Squares of differential operators for a position-dependent mass

(a) On the line, with p = −i d/dx, let H = (1/2)px²p + p² + 4x⁴ + 4x. Enclose E₀, the infimum of ⟨H⟩.
(b) As in (a), with H = 3px²p + p² + 4x⁴ + 4x.

Bounds are rounded outwards (lower ones down, upper ones up). Gaps and percentages come from the rounded numbers as printed.

(a) H is real, so take ψ real. Products are reduced by parts: ∫fψψ′ = −½∫f′ψ².

The squares
  4‖x²ψ − (3/10)ψ′ − (3/10)ψ‖² = ⟨(9/25)p² + 4x⁴ − (12/5)x² + (12/5)x + 9/25⟩
  (1/2)‖xψ′‖² = ⟨(1/2)px²p⟩
  (16/25)‖ψ′ + (15/8)xψ + (11/16)ψ‖² = ⟨(16/25)p² + (9/4)x² + (33/20)x − 359/400⟩
  (3/20)‖xψ − (1/6)ψ‖² = ⟨(3/20)x² − (1/20)x + 1/240⟩
add up to ⟨H − 8/15⟩, so E₀ ≥ 8/15 > 0.533.

Mixing xψ′ into the squares does better:
  4‖x²ψ + (27/80)xψ′ − (1/10)ψ′ − (11/80)ψ‖² = ⟨(729/1600)px²p − (27/100)pxp + (1/25)p² + 4x⁴ − (103/20)x² + (4/5)x + 209/800⟩
  (71/1600)‖xψ′ + (216/71)ψ′ + (560/71)xψ + (217/71)ψ‖² = ⟨(71/1600)px²p + (27/100)pxp + (729/1775)p² + (196/71)x² + (511/355)x − 44639/56800⟩
  (39/71)‖ψ′ + (31/15)xψ + (307/390)ψ‖² = ⟨(39/71)p² + (12493/5325)x² + (9517/5325)x − 220091/276900⟩
  (13/300)‖xψ − (4/13)ψ‖² = ⟨(13/300)x² − (2/75)x + 4/975⟩
These add up to ⟨H − 171/130⟩, so E₀ ≥ 171/130 > 1.315.

The state e^(−4(x + 1/3)²/3) has ⟨px²p⟩ = 97/108, ⟨p²⟩ = 4/3, ⟨x⁴⟩ = 5035/20736 and ⟨x⟩ = −1/3, so E₀ ≤ 97/216 + 4/3 + 5035/5184 − 4/3 = 7363/5184 < 1.421.

So 1.315 ≤ E₀ ≤ 1.421, a gap of 3.5% of the height above the least value of H's Weyl symbol (3.04). Numerically (uncertified) E₀ ≈ 1.4019. On the same scale the lower bounds 0.533 and 1.315 miss it by 29% and 2.9%, and the upper by 0.63%.

(b) The squares
  4‖x²ψ − (3/10)ψ′ − (3/10)ψ‖² = ⟨(9/25)p² + 4x⁴ − (12/5)x² + (12/5)x + 9/25⟩
  3‖xψ′‖² = ⟨3px²p⟩
  (16/25)‖ψ′ + (15/8)xψ + (11/16)ψ‖² = ⟨(16/25)p² + (9/4)x² + (33/20)x − 359/400⟩
  (3/20)‖xψ − (1/6)ψ‖² = ⟨(3/20)x² − (1/20)x + 1/240⟩
add up to ⟨H − 8/15⟩, so E₀ ≥ 8/15 > 0.53.

Mixing xψ′ into the squares does better:
  4‖x²ψ + (27/32)xψ′ + (1/64)ψ′ + (3/16)ψ‖² = ⟨(729/256)px²p + (27/256)pxp + (1/1024)p² + 4x⁴ − (69/8)x² − (1/8)x − 63/128⟩
  (39/256)‖xψ′ − (9/26)ψ′ − (80/39)xψ − (2/39)ψ‖² = ⟨(39/256)px²p − (27/256)pxp + (243/13312)p² + (25/39)x² + (205/312)x − 499/4992⟩
  (51/52)‖ψ′ + (1151/408)xψ + (127/204)ψ‖² = ⟨(51/52)p² + (1324801/169728)x² + (146177/42432)x − 101273/42432⟩
  (777/4352)‖xψ + (50/777)ψ‖² = ⟨(777/4352)x² + (25/1088)x + 625/845376⟩
These add up to ⟨H − 2314/777⟩, so E₀ ≥ 2314/777 > 2.97.

The state e^(−5(x + 1/4)²/4) has ⟨px²p⟩ = 53/64, ⟨p²⟩ = 5/4, ⟨x⁴⟩ = 1273/6400 and ⟨x⟩ = −1/4, so E₀ ≤ 159/64 + 5/4 + 1273/1600 − 1 = 353/100 = 3.53.

So 2.97 ≤ E₀ ≤ 3.53, a gap of 15% of the height above the least value of H's Weyl symbol (3.75). Numerically (uncertified) E₀ ≈ 3.358. On the same scale the lower bounds 0.53 and 2.97 miss it by 75% and 10%, and the upper by 4.6%.